Replacing the long-range repulsion in a C₁₂H₈ hydrocarbon with two squares and one hexagon by a short-range lower bound

The molecule is C₁₂H₈, with the SMILES C=C1C(=C)C2=C1C=C1C=CC1=C2. Its 12 carbons, numbered in that order, have one π orbital each, and the 14 bonds are 1–2–3–4, 5–6–…–12, 2–6, 3–5, 5–12 and 8–11. The Hamiltonian is H = −Σ tᵢⱼhᵢⱼ + U Σ nᵢ↑nᵢ↓ + Σ Vᵢⱼ(nᵢ − 1)(nⱼ − 1), where hᵢⱼ = Σσ (c†ᵢσ cⱼσ + h.c.) hops along a bond. The hopping tᵢⱼ is 2.6 eV on 1–2 and 3–4, 2.2 eV on 2–3, 2–6 and 3–5, and 2.4 eV on the other bonds, with U = 11.26 eV. The geometry is idealized as flat, with bonds of 1.4 Å, regular rings and radial bonds from the rings. The last sum has each pair of atoms once. At r Å apart, Vᵢⱼ is Ohno's form U/√(1 + (Ur/14.4)²) rounded to 0.01 eV, which at the shortest distances gives 7.59 eV at 1.40 Å, 6.11 eV at 1.98 Å and 5.25 eV at 2.425 Å.

E₀ is the lowest energy of this finite Pariser–Parr–Pople model with 12 π electrons. How much of the repulsion can a short-range model keep, while staying below it as an operator?

Bounds are rounded outwards (lower ones down, upper ones up), and the uniform repulsion W is rounded down. Errors come from the printed numbers.

Up to one-body terms the repulsion is ½Σᵢⱼ Vᵢⱼnᵢnⱼ, with Vᵢᵢ = U. Its rows for inequivalent atoms are:
atom 1: 11.26, 7.59, 4.99, 3.98, 3.98, 4.99, 3.76, 2.84, 2.24, 2.12, 2.61, 2.93
atom 2: 7.59, 11.26, 7.59, 4.99, 6.11, 7.59, 4.81, 3.57, 2.68, 2.59, 3.37, 4.01
atom 5: 3.98, 6.11, 7.59, 4.99, 11.26, 7.59, 5.25, 4.68, 3.37, 3.57, 5.25, 7.59
atom 7: 3.76, 4.81, 4.01, 2.93, 5.25, 7.59, 11.26, 7.59, 4.81, 4.01, 5.25, 4.68
atom 8: 2.84, 3.57, 3.37, 2.61, 4.68, 5.25, 7.59, 11.26, 7.59, 6.11, 7.59, 5.25
atom 9: 2.24, 2.68, 2.59, 2.12, 3.37, 3.57, 4.81, 7.59, 11.26, 7.59, 6.11, 4.01

Put xᵢ = nᵢ − 1, so that Σxᵢ = 0; all eigenvalues below are on such neutral vectors. If V − W is positive semidefinite on them, dropping ½x·(V − W)x can only lower the energy. This is Onsager's argument, and it leaves the repulsion W and a one-body potential. The simpler model's ground state, tried in the full H, also gives an upper bound. A uniform on-site W can be as large as V's least eigenvalue, 1.522 eV, whose charge pattern is (0.11, −0.34, 0.34, −0.11, −0.42, 0.42, −0.28, 0.31, −0.14, 0.14, −0.31, 0.28). With W = 1.52 eV, the dropped term's mean in H's numerical ground state is spread over V's eigenvectors as follows.

eigenvalue v | ⟨x²⟩ along it | ½(v − 1.52)⟨x²⟩
1.522 | 0.7957 | 0.001
1.889 | 0.6280 | 0.116
2.470 | 0.5527 | 0.263
2.820 | 0.5967 | 0.388
3.588 | 0.4489 | 0.464
4.136 | 0.5125 | 0.670
5.429 | 0.3228 | 0.631
7.467 | 0.1900 | 0.565
10.056 | 0.1414 | 0.603
10.704 | 0.1627 | 0.747
21.324 | 0.0645 | 0.639

A small semidefinite program then chooses, for each of three ranges, a W that is positive semidefinite on neutral vectors and makes that mean nearly least, and V − W ⪰ 0 is checked exactly after rounding. The table has one entry of each symmetry class where some W isn't 0.

atom or pair | V | W on-site | W up to one bond | W up to two bonds
1 | 11.26 | 4.84 | 5.76 | 6.39
2 | 11.26 | 0.41 | 3.29 | 4.48
5 | 11.26 | 1.23 | 3.23 | 5.69
7 | 11.26 | 2.60 | 4.89 | 5.78
8 | 11.26 | 0.60 | 4.12 | 5.82
9 | 11.26 | 2.66 | 4.59 | 6.84
1–2 | 7.59 | 0 | 1.30 | 1.92
2–3 | 7.59 | 0 | 0.85 | 1.17
2–6 | 7.59 | 0 | 0.62 | 2.27
5–6 | 7.59 | 0 | 0.60 | 2.30
5–12 | 7.59 | 0 | 1.45 | 2.41
7–8 | 7.59 | 0 | 1.61 | 2.38
8–9 | 7.59 | 0 | 1.18 | 3.09
8–11 | 7.59 | 0 | 1.04 | 2.28
9–10 | 7.59 | 0 | 1.47 | 3.35
1–3 | 4.99 | 0 | 0 | −0.20
1–6 | 4.99 | 0 | 0 | 0.71
2–5 | 6.11 | 0 | 0 | 0.97
2–7 | 4.81 | 0 | 0 | 0.35
5–7 | 5.25 | 0 | 0 | 0.39
5–11 | 5.25 | 0 | 0 | 0.49
7–9 | 4.81 | 0 | 0 | 0.65
7–11 | 5.25 | 0 | 0 | 0.25
8–10 | 6.11 | 0 | 0 | 1.65

Each interacting model's energy is certified by Barta's inequality in Lieb's cone of spin-reflection-positive states, in about 11 s. The best determinant found, which breaks spin symmetry with |n↑ − n↓| up to 0.53, gives −25.462 eV, which is 1.842 eV above the last row's upper bound. Errors are measured from that bound, as shares of this correlation energy.

W | largest eigenvalue of V − W | dropped term's mean in H's state | Σ⟨nᵢ↑nᵢ↓⟩ in the simpler model | E₀ ≥ | E₀ ≤ | lower bound's error
none (Hartree) | 21.32 | 8.443 | 3.00 | −37.683 | −24.940 | 563%
uniform on-site | 19.80 | 5.087 | 2.68 | −33.365 | −25.975 | 329%
on-site | 19.49 | 4.109 | 2.53 | −32.164 | −26.261 | 264%
up to one bond | 14.76 | 1.797 | 2.37 | −29.288 | −27.072 | 108%
up to two bonds | 9.89 | 0.695 | 2.26 | −28.046 | −27.248 | 40%
all of V | 0.00 | 0.000 | 2.21 | −27.305 | −27.304 | –

Cutting V off in the fluctuations x, while keeping the one-body potential, isn't safe. Taking U alone or U and the bonds' Vᵢⱼ as W leaves least eigenvalues of −9.74 and −10.79 eV in V − W, and gives energies of about −16.091 and −47.391 eV, the first of which is above E₀.